Two qubits with ZZ coupling, and one mode with transverse coupling

With Pauli matrices X, Y, Z and an untruncated oscillator a, in units of a's quantum,
H = Z₁ + Z₂ + 0.25Z₁Z₂ + a†a + 0.8X₁(a + a†).
Bound the ground energy E from below, by sums of squares and by constraints on the ground state's moments.

Bounds are rounded outwards (lower ones down, upper ones up). Gaps and percentages come from the printed numbers, unless stated otherwise.

H is real and commutes with Z₂ and Z₁(−1)^(a†a). A Ritz state with up to 10 quanta gives E ≤ −2.0536856, which is S ≈ 0.304 below the uncoupled level at −1.750. Dropping the square A†A with A = 0.8X₁ + a leaves −0.64 + Z₁ + Z₂ + 0.25Z₁Z₂, so E ≥ −2.3900, a gap of 1.1 S.

Any other squares A†A may be dropped too, if what remains acts on the qubits alone. Letting A combine a, a† and qubit operators of the same symmetry gives −2.1002, closing 86% of that gap. Further terms in A, the best pair first, with the runners-up in brackets:
Z₁a and Z₁a†: −2.0611, 98% closed (in their place, the pair with Z₁Z₂a would reach about −2.0611 and that with Z₂a −2.1002).

Pruned and rounded, such a certificate is H = R + Σ Qᵢⱼvᵢ†vⱼ, with Q positive semidefinite and given by its lower triangle:
v = (X₁, iY₁, a, a†, Z₁a, Z₁a†),
Q = [0.5; −0.41, 0.5; 0.3, −0.1, 0.46; 0.1, −0.1, 0, 0.04; −0.1, 0.3, 0.04, 0, 0.46; −0.1, 0.1, 0, −0.04, 0, 0.04].
Expanding reproduces H's terms with oscillators, here up to adjoints:
X₁a: 0.3 + 0.1 + 0.3 + 0.1 = 0.8
a†a: 0.46 + 0.04 + 0.46 + 0.04 = 1
iY₁a: 0.1 − 0.1 + 0.1 − 0.1 = 0
Z₁a†a: 2·0.04 − 2·0.04 = 0
What remains is R = −1.08 + 0.26Z₁ + Z₂ + 0.25Z₁Z₂, whose lowest eigenvalue gives E ≥ −2.09. This short version closes 89% of the first gap.

Allowing every A that is linear in the oscillator is the same as minimizing ⟨H⟩ over moments of degree 2 with all ⟨A†A⟩ ≥ 0, and gives −2.0611. An eigenstate also has ⟨[H, O]⟩ = 0, which that optimum violates. Of the most violated cases, these four gain most, with shares from unrounded bounds:
[H, X₁a] = −0.8 − X₁a + 2iY₁a + 0.5iY₁Z₂a has the mean 0.034. Imposed alone, it closes 11% of what is left.
[H, X₁Z₂a] = −0.8Z₂ + 0.5iY₁a − X₁Z₂a + 2iY₁Z₂a has the mean −0.034. Imposed alone, it closes 11% of what is left.
[H, iY₁a] = −0.8Z₁ + 2X₁a − iY₁a + 0.5X₁Z₂a − 1.6(Z₁a² + Z₁a†a) has the mean 0.034. Imposed alone, it closes 1.7% of what is left.
[H, iY₁Z₂a] = −0.8Z₁Z₂ + 0.5X₁a + 2X₁Z₂a − iY₁Z₂a − 1.6(Z₁Z₂a² + Z₁Z₂a†a) has the mean −0.034. Imposed alone, it closes 1.7% of what is left.
A ground state has ⟨O†[H, O]⟩ ≥ 0 as well, since O cannot lower its energy. One case limits the fourth moment:
O = a²: ⟨1.6X₁a†²a + 2a†²a²⟩ ≤ 0.

In the table O runs over the products whose commutator fits the degree, and ⟨Oᵢ†[H, Oⱼ]⟩ is a positive matrix.
constraints | moments | lower bound | gap/S | time
degree 2: squares | 15 | −2.0611 | 0.024 | 10 ms
and [H, O] | 15 | −2.0576 | 0.013 | 10 ms
and O†[H, O] | 15 | −2.0576 | 0.013 | 30 ms
degree 4: squares alone | 35 | −2.0611 | 0.024 | 30 ms
and O†[H, O] for O = a² | 35 | −2.05383 | 4.8e-4 | 20 ms
and [H, O] | 35 | −2.053769 | 2.7e-4 | 20 ms
and O†[H, O] | 35 | −2.0536884* | 9.2e-6 | 70 ms
*Proved, but the solver was too inaccurate to tell whether these constraints give more.
Squares of degree 4 alone gain nothing, as their quartic terms cannot cancel. The solver's residuals are bounded with the ground state's ‖aᵏψ‖ ≤ 0.8ᵏ, which follows from taking those powers for O. Maximizing ⟨H⟩ under the last row's constraints gives E ≤ −2.0536827 with no trial state.

With ⟨H⟩ held below the Ritz bound, the sixth row encloses these moments of the equal mixture of ground states:
moment | first row's optimum (uncertified) | proved
⟨Z₁⟩ | −0.739 | [−0.7510, −0.7506]
⟨Z₂⟩ | −1.000 | [−1.0000, −0.9998]
⟨Z₁Z₂⟩ | 0.739 | [0.7506, 0.7510]
⟨X₁a⟩ | −0.480 | [−0.4501, −0.4498]
⟨a²⟩ | 0.384 | [0.3598, 0.3601]
⟨a†a⟩ | 0.261 | [0.2292, 0.2295]